A sum of squares for a Heisenberg magnet on a graph of seven sites and twelve bonds

Site i has spin sᵢ and spin vector Sᵢ (ħ = 1). Enclose the lowest eigenvalue E₀ of
  (a) H = S₁·S₂ + S₁·S₃ + S₁·S₄ + S₁·S₅ + S₁·S₆ + S₂·S₇ + S₃·S₇ + S₄·S₆ + S₄·S₇ + S₅·S₆ + S₅·S₇ + S₆·S₇, with all spins 1/2
  (b) H = S₁·S₂ + S₁·S₃ + 3S₁·S₄ + 3S₁·S₅ + 3S₁·S₆ + S₂·S₇ + S₃·S₇ + S₄·S₆ + 3S₄·S₇ + S₅·S₆ + 3S₅·S₇ + 3S₆·S₇, with all spins 1/2

Bounds are rounded outwards (lower ones down, upper ones up). Percentages come from the rounded numbers as printed.

(a) The aim is to write the energy as a constant plus squares A†A, whose means cannot be negative. Write [i j] for 4Sᵢ·Sⱼ. For spins ½, [i j]² = 3 − 2[i j] and [i j][j k] + [j k][i j] = 2[i k]. H is unchanged by the site permutations (1 7), (2 3) and (4 5). Average the ground state over the group that these generate, and write ≃ between operators that then have equal means. Let K = 4H ≃ 4[1 2] + 4[1 4] + 2[1 6] + 2[4 6], and take
  A₁ = 5 + [1 2] + [1 3] + [1 4] + [1 5] + [1 6]
    A₁² = 40 + 8[1 2] + 8[1 3] + 8[1 4] + 8[1 5] + 8[1 6] + 2[2 3] + 2[2 4] + 2[2 5] + 2[2 6] + 2[3 4] + 2[3 5] + 2[3 6] + 2[4 5] + 2[4 6] + 2[5 6] ≃ 40 + 16[1 2] + 16[1 4] + 8[1 6] + 2[2 3] + 8[2 4] + 4[2 6] + 2[4 5] + 4[4 6]
  A₂ = 1 − [3 4] − [3 5] − [3 6]
    A₂² = 10 − 4[3 4] − 4[3 5] − 4[3 6] + 2[4 5] + 2[4 6] + 2[5 6] ≃ 10 − 8[2 4] − 4[2 6] + 2[4 5] + 4[4 6]
Let W = A₁² + A₂², and compare it with the energy term by term:
operator | coefficient in W | in 4K
[1 2] | 16 | 16
[1 4] | 16 | 16
[1 6] | 8 | 8
[4 6] | 4 + 4 = 8 | 8
[2 3] | 2 | 0
[2 4] | 8 − 8 = 0 | 0
[2 6] | 4 − 4 = 0 | 0
[4 5] | 2 + 2 = 4 | 0
1 | 40 + 10 = 50 | 0
So 4K ≃ W − 50 − 2[2 3] − 4[4 5]. As ⟨W⟩ ≥ 0 and each bracket is −3 or 1, 4E₀ ≥ (−50 − 2 − 4)/4 = −14.

For an upper bound, take 2a + 2b + 2c + d, where a = (1,2)(3,7)(4,6), b = (1,3)(4,6)(5,7), c = (1,5)(2,7)(4,6), d = (1,2)(3,7)(5,6) are products of singlets (↑↓ − ↓↑)/√2, with the free spin up. Between two of them, Sᵢ·Sⱼ is −3/4 or 3/4 times the overlap if their bonds link i to j in an odd or even number of steps, and otherwise 0. So
  ⟨a|H|a⟩ = (3/4)(−1 − 1 − 1) = −9/4
  ⟨a|b⟩ = 1/4, ⟨a|H|b⟩ = (3/16)(−1 − 1 − 1 − 1 − 1 − 1 − 1) = −21/16
  ⟨a|c⟩ = 1/4, ⟨a|H|c⟩ = (3/16)(−1 − 1 − 1 − 1 − 1 − 1 − 1) = −21/16
  ⟨a|d⟩ = 1/2, ⟨a|H|d⟩ = (3/8)(−1 − 1 − 1 − 1) = −3/2
  ⟨b|H|b⟩ = (3/4)(−1 − 1 − 1) = −9/4
  ⟨b|c⟩ = 1/4, ⟨b|H|c⟩ = (3/16)(−1 − 1 − 1 − 1 − 1 − 1 − 1) = −21/16
  ⟨b|d⟩ = 1/8, ⟨b|H|d⟩ = (3/32)(−1 − 1 − 1 − 1 + 1 − 1 − 1 − 1 − 1 − 1 − 1 + 1) = −3/4
  ⟨c|H|c⟩ = (3/4)(−1 − 1 − 1) = −9/4
  ⟨c|d⟩ = 1/8, ⟨c|H|d⟩ = (3/32)(−1 − 1 − 1 − 1 + 1 − 1 − 1 − 1 − 1 − 1 − 1 + 1) = −3/4
  ⟨d|H|d⟩ = (3/4)(−1 − 1 − 1) = −9/4
and ⟨H⟩ = [4·(−9/4) + 8·(−21/16) + 8·(−21/16) + 4·(−3/2) + 4·(−9/4) + 8·(−21/16) + 4·(−3/4) + 4·(−9/4) + 4·(−3/4) − 9/4]/[4 + 8·(1/4) + 8·(1/4) + 4·(1/2) + 4 + 8·(1/4) + 4·(1/8) + 4 + 4·(1/8) + 1] = −291/88 ≤ −3.3068.

Hence −3.5 ≤ E₀ ≤ −3.3068, a gap of 5.8% of the trial energy's depth below the spectrum's mean (at 0). Numerically (uncertified) E₀ ≈ −3.5000, so the upper bound has all of the slack.

(b) Average as before. Let K = 4H ≃ 4[1 2] + 12[1 4] + 6[1 6] + 2[4 6], and take
  A₁ = 11 + [1 2] + 2[1 4] + 2[1 5] + 2[1 6]
    A₁² = 160 + 20[1 2] + 36[1 4] + 36[1 5] + 36[1 6] + 4[2 4] + 4[2 5] + 4[2 6] + 8[4 5] + 8[4 6] + 8[5 6] ≃ 160 + 20[1 2] + 72[1 4] + 36[1 6] + 8[2 4] + 4[2 6] + 8[4 5] + 16[4 6]
Let W = A₁²:
operator | in W | in 6K
[1 2] | 20 | 24
[1 4] | 72 | 72
[1 6] | 36 | 36
[4 6] | 16 | 12
[2 4] | 8 | 0
[2 6] | 4 | 0
[4 5] | 8 | 0
1 | 160 | 0
So 6K ≃ W − 160 + 4[1 2] − 4[4 6] − 8[2 4] − 4[2 6] − 8[4 5]. Thus 4E₀ ≥ (−160 − 12 − 4 − 8 − 4 − 8)/6 = −98/3 ≥ −32.6667.

For an upper bound, take the state with
  S₄ + S₅ + S₆ (spin 3/2) and S₁ + S₇ (spin 1) coupled to spin 1/2 up, with scalar product −5/2 and ⟨S₁ᶻ⟩ = ⟨S₇ᶻ⟩ = −1/6, ⟨S₄ᶻ⟩ = ⟨S₅ᶻ⟩ = ⟨S₆ᶻ⟩ = 5/18
  S₂ᶻ = S₃ᶻ = 1/2
In a group of sites at its largest spin p, Sᵢ acts as sᵢ/p times the group's spin, and an inner bond gives sᵢsⱼ. The moments follow from a rule: if spins p and q are coupled to total spin S with Sᶻ = S, the first has the mean z component [S(S+1) + p(p+1) − q(q+1)]/(2S + 2). A bond between separate factors of the state gives ⟨Sᵢᶻ⟩⟨Sⱼᶻ⟩. This gives ⟨H⟩ = (−1/6)·(1/2) + (−1/6)·(1/2) + 3·(−5/12) + 3·(−5/12) + 3·(−5/12) + (1/2)·(−1/6) + (1/2)·(−1/6) + 1/4 + 3·(−5/12) + 1/4 + 3·(−5/12) + 3·(−5/12) = −22/3 ≤ −7.3333.

Hence −8.1667 ≤ E₀ ≤ −7.3333, a gap of 11% of the trial energy's depth below the spectrum's mean (at 0). Numerically E₀ ≈ −7.6222, so the lower bound has 65% of the slack.